The order of the levels of a string-breaking potential for bottom–charm mesons

In the continuum in three dimensions, H = −0.4∇² + V(r), in GeV and GeV⁻¹, for a reduced mass of 1.25, with V(r) = −0.5/r + 2(1 − e^(−0.1r)). A level's label starts with its number of radial nodes plus one. In what order do the lowest levels come, and how short a proof does each step have?

Bounds are rounded outwards (lower ones down, upper ones up), and each staircase's heights away from the curve that it bounds, sometimes with an extra margin. Gaps between levels come from the printed numbers.

At a fixed energy ε, w = √r times the radial function obeys w″ = Qw in the variable ln r, with Q = (ℓ + ½)² + 2.5r²(V − ε). By Sturm's theorem its zeros count the sector's levels below ε, and raising Q can only remove zeros. So a staircase above Q can prove that one level is below ε, and a staircase below Q that the next is above. The table lists consecutive levels from a validated integration, with the running number of states, not counting spin. It then gives the gap to the next level, between the middles of their intervals and relative to the lower one's binding energy below V(∞) = 2, a separating ε, and the fewest steps found for the two staircases, with at most 60 each and round radii.

level | E between | states | gap | ε | steps
1s | 0.162 and 0.163 | 1 | 22% | 0.44 | 5 + 3
1p | 0.560 and 0.561 | 4 | 7.8% | 0.62 | 11 + 19
2s | 0.673 and 0.674 | 5 | 9.0% | 0.76 | 14 + 9
1d | 0.792 and 0.793 | 10 | 8.3% | 0.84 | 10 + 14
2p | 0.8930 and 0.8931 | 13 | 7.1% | 0.95 | 16 + 12
1f | 0.97151 and 0.97152 | 20 | 0.85% | – | none found
3s | 0.98022 and 0.98023 | 21 | 7.4% | 1.03 | 29 + 23
2d | 1.0558 and 1.0559 | 26 | 6.8% | 1.1 | 16 + 10
1g | 1.1202 and 1.1203 | 35 | – | – | –

Two of these pairs of staircases are written out below. On a step of height ±k², let a be k times its length in ln r. Then y = w′/w becomes k(y + k tanh a)/(k + y tanh a) for +k², and k(y − k tan a)/(k + y tan a) for −k². A finite first step starts w at y = k, and the last step adds a zero if it's entered with y < −k. A wall is an infinitely high step, which starts w at zero or ends the count. Each row gives the radius where a step ends, its height (proved in interval arithmetic), a, the new y and the zeros so far. The proof itself uses unrounded a and y.

For 2s < 0.76, Q = 0.25 − 1.25r + 3.1r² − 5r²e^(−0.1r), and a staircase above Q must give at least two zeros:
r | height | a | y | zeros
0.205 | 0.26 | – | 0.5099 | 0
0.38 | −0.08 | 0.1746 | 0.3490 | 0
0.55 | −0.47 | 0.2535 | 0.1515 | 0
0.73 | −0.93 | 0.2730 | −0.1136 | 0
0.93 | −1.48 | 0.2946 | −0.4968 | 0
1.2 | −2.17 | 0.3755 | −1.243 | 0
2.35 | −3.17 | 1.197 | 7.431 | 1
2.85 | −7.39 | 0.5244 | 2.270 | 1
4 | −8.67 | 0.9981 | −1.046 | 1
4.6 | −6.69 | 0.3615 | −2.390 | 1
5.2 | −2.8 | 0.2052 | −3.895 | 1
6 | 5.57 | 0.3377 | −6.756 | 1
7.5 | 32.4 | 1.270 | 140.7 | 2
∞ | wall | – | – | 2

For 1d > 0.76, Q = 6.25 − 1.25r + 3.1r² − 5r²e^(−0.1r), and a staircase below Q must give no zeros:
r | height | a | y | zeros
1.3 | 2.44 | – | 1.562 | 0
1.7 | 0.89 | 0.2531 | 1.273 | 0
2.05 | −0.41 | 0.1199 | 0.9651 | 0
2.4 | −1.55 | 0.1962 | 0.6217 | 0
2.75 | −2.47 | 0.2139 | 0.2581 | 0
4.6 | −3.32 | 0.9374 | −1.864 | 0
5.4 | −0.7 | 0.1342 | −2.826 | 0
6.5 | 4.93 | 0.4117 | −3.892 | 0
∞ | 18.81 | – | k ≈ 4.337 | 0

For 1d < 0.84, Q = 6.25 − 1.25r + 2.9r² − 5r²e^(−0.1r), and a staircase above Q must give at least one zero:
r | height | a | y | zeros
1.35 | 6.26 | – | 2.502 | 0
1.9 | 1.89 | 0.4698 | 1.727 | 0
2.35 | −0.58 | 0.1619 | 1.170 | 0
2.75 | −2.5 | 0.2485 | 0.6469 | 0
3.2 | −3.97 | 0.3020 | 0.02388 | 0
4.5 | −5.2 | 0.7774 | −2.198 | 0
5.2 | −2.21 | 0.2149 | −3.724 | 0
6.1 | 5.45 | 0.3727 | −6.702 | 0
7.8 | 33.49 | 1.423 | 50.13 | 1
∞ | wall | – | – | 1

For 2p > 0.84, Q = 2.25 − 1.25r + 2.9r² − 5r²e^(−0.1r), and a staircase below Q must give at most one zero:
r | height | a | y | zeros
0.61 | 0.8 | – | 0.8944 | 0
0.89 | −0.2 | 0.1689 | 0.6100 | 0
1.1 | −1.1 | 0.2222 | 0.3298 | 0
1.3 | −1.9 | 0.2303 | 0.006283 | 0
1.5 | −2.8 | 0.2395 | −0.4019 | 0
1.7 | −3.7 | 0.2408 | −0.9214 | 0
2 | −5.1 | 0.3670 | −2.122 | 0
2.45 | −6.9 | 0.5331 | −7.019 | 0
4.9 | −10.1 | 2.203 | −0.6671 | 1
5.5 | −7.8 | 0.3226 | −1.740 | 1
6.1 | −4.2 | 0.2122 | −2.669 | 1
7 | 1.4 | 0.1628 | −3.897 | 1
8.6 | 13.9 | 0.7675 | −4.584 | 1
∞ | 49.4 | – | k ≈ 7.029 | 1